Counting the bound states of the Woods–Saxon well of radius 12

In the continuum in three dimensions, H = −∇² + V(r) (ħ = 1, mass ½), with V(r) = −0.4/(1 + e^(r − 12)). For E = 0, −0.15 and −0.27, limit the number N(ℓ) of levels below E with angular momentum ℓ, and the total Σ(2ℓ + 1)N(ℓ).

Limits and their constants are rounded outwards to the digits shown (lower ones down, upper ones up), before being turned into whole counts. The tables' limits and the percentages come from the printed numbers.

In t = ln r, N(ℓ) counts the levels of −d²/dt² − q below −λ², where λ = ℓ + ½ and q = r²(E − V). At E = 0, q = 0.4r²/(1 + e^(r − 12)), which peaks at r ≈ 11. As q ≤ 36.07 ≤ 6.5², only ℓ ≤ 5 can count (Hardy). Each nodal interval needs its own share of ∫q₊^p dt, where q₊ = max(q, 0) (Bargmann for p = 1, otherwise Glaser–Martin–Grosse–Thirring):
∫q₊ dt ≈ 29.458, times 1/2, gives N ≤ 14.73/λ
∫q₊² dt ≈ 649.53, times 3/16, gives N ≤ 121.8/λ³
∫q₊⁴ dt ≈ 543710, times 945/8192, gives N ≤ 62730/λ⁷
∫√q₊ dt ≈ 8.4662, times 2/π, gives N ≤ 5.39, as V is monotonic (Calogero–Cohn)
Solvable wells in t, with y ∝ r^b, give both limits. Morse's c + A(2y − y²) has ⌈(√A − √(λ² − c))/|b| − ½⌉ levels. Pöschl and Teller's c + Ay/(1 + y)² has ⌈(√(A + b²/4) − 2√(λ² − c))/b − ½⌉ levels. A negative count means none. Interval arithmetic proves:
(a) Aimed at ℓ = 0, y = (r/10)² allows q ≥ −0.05 + 21(2y − y²), so N ≥ ⌈1.791 − √(λ² + 0.05)/2⌉.
(b) Aimed at ℓ = 4, y = (r/10)⁸ allows q ≤ 14.37 + 100y/(1 + y)², so N ≤ ⌈0.847 − √(λ² − 14.37)/4⌉ for λ² > 14.37.
(c) Aimed at ℓ = 0, y = (r/8.8)³ allows q ≤ 0.18 + 160y/(1 + y)², so N ≤ ⌈3.746 − 2√(λ² − 0.18)/3⌉.
The table has the three integral limits that depend on λ, which are to be rounded down, and the lettered ones, which are to be rounded up. Then come the range that all the limits prove, Calogero and Cohn's included, and the true N from a validated node count.
ℓ | p=1 | p=2 | p=4 | (a) | (b) | (c) | proved | N
0 | 29.5 | 975 | 8030000 | 1.51 | none | 3.57 | 2–4 | 3
1 | 9.82 | 36.1 | 3680 | 1.03 | none | 2.79 | 2–3 | 2
2 | 5.90 | 7.80 | 103 | 0.53 | none | 2.11 | 1–3 | 1
3 | 4.21 | 2.85 | 9.75 | 0.03 | none | 1.43 | 1–2 | 1
4 | 3.28 | 1.34 | 1.68 | −0.47 | 0.25 | 0.76 | 0–1 | 1
5 | 2.68 | 0.74 | 0.42 | −0.97 | −0.14 | 0.10 | 0 | 0
The total, 30, is bracketed by 2 + 6 + 5 + 7 = 20 and 4 + 9 + 15 + 14 + 9 = 51. For ℓ ≤ 5, Bargmann alone allows 158, and all the integrals 68. Numerically, as λ rises from ½, N drops at λ ≈ 0.53, 2.44 and 4.73. These have Σλ ≈ 7.70 and Σλ³ ≈ 120.5, which are 52% and 99% of their Lieb–Thirring limits, 14.73 and 121.8.

At E = −0.15, q = 0.05r²(8/(1 + e^(r − 12)) − 3), which peaks at r ≈ 10 and vanishes at 12.5. As q ≤ 20.24 ≤ 4.5², only ℓ ≤ 3 can count. The integrals are about 15.156, 189.74, 50447 and 5.7519, so N ≤ 7.578/λ, 35.58/λ³, 5820/λ⁷ and 3.67.
(a) Aimed at ℓ = 2, y = (r/9.7)³ allows q ≥ 19(2y − y²), so N ≥ ⌈0.952 − λ/3⌉.
(b) Aimed at ℓ = 0, y = (r/9.3)^(5/2) allows q ≥ 16(2y − y²), so N ≥ ⌈1.100 − 2λ/5⌉.
(c) Aimed at ℓ = 2, y = (r/9)⁶ allows q ≤ 4.15 + 76y/(1 + y)², so N ≤ ⌈1.037 − √(λ² − 4.15)/3⌉ for λ² > 4.15.
(d) Aimed at ℓ = 0, y = (r/8.3)³ allows q ≤ 0.13 + 88y/(1 + y)², so N ≤ ⌈8/3 − 2√(λ² − 0.13)/3⌉.
ℓ | p=1 | p=2 | p=4 | (a) | (b) | (c) | (d) | proved | N
0 | 15.2 | 285 | 745000 | 0.78 | 0.90 | none | 2.44 | 1–3 | 2
1 | 5.06 | 10.6 | 341 | 0.45 | 0.50 | none | 1.70 | 1–2 | 1
2 | 3.04 | 2.28 | 9.54 | 0.11 | 0.10 | 0.56 | 1.02 | 1 | 1
3 | 2.17 | 0.83 | 0.91 | −0.22 | −0.30 | 0.09 | 0.35 | 0 | 0
The total, 10, is bracketed by 1 + 3 + 5 = 9 and 3 + 6 + 5 = 14.

At E = −0.27, q = 0.4r²/(1 + e^(r − 12)) − 0.27r², which peaks at r ≈ 9.3 and vanishes at 11.3. As q ≤ 9.07 ≤ 3.5², only ℓ ≤ 2 can count. The integrals are about 6.6562, 37.251, 1987.6 and 3.7909, so N ≤ 3.329/λ, 6.985/λ³, 229.3/λ⁷ and 2.42.
(a) Aimed at ℓ = 0, y = (r/8.8)³ allows q ≥ 8.2(2y − y²), so N ≥ ⌈0.454 − λ/3⌉.
(b) Aimed at ℓ = 2, y = (r/9)⁶ allows q ≤ 2.76 + 25.6y/(1 + y)², so N ≤ ⌈0.481 − √(λ² − 2.76)/3⌉ for λ² > 2.76.
(c) Aimed at ℓ = 0, y = (r/8.5)³ allows q ≤ 0.1 + 36.8y/(1 + y)², so N ≤ ⌈1.583 − 2√(λ² − 0.1)/3⌉.
ℓ | p=1 | p=2 | p=4 | (a) | (b) | (c) | proved | N
0 | 6.66 | 55.9 | 29400 | 0.28 | none | 1.33 | 1–2 | 1
1 | 2.22 | 2.07 | 13.5 | −0.05 | none | 0.61 | 0–1 | 1
2 | 1.34 | 0.45 | 0.38 | −0.38 | −0.14 | −0.07 | 0 | 0
The total, 4, is bracketed by 1 and 2 + 3 = 5.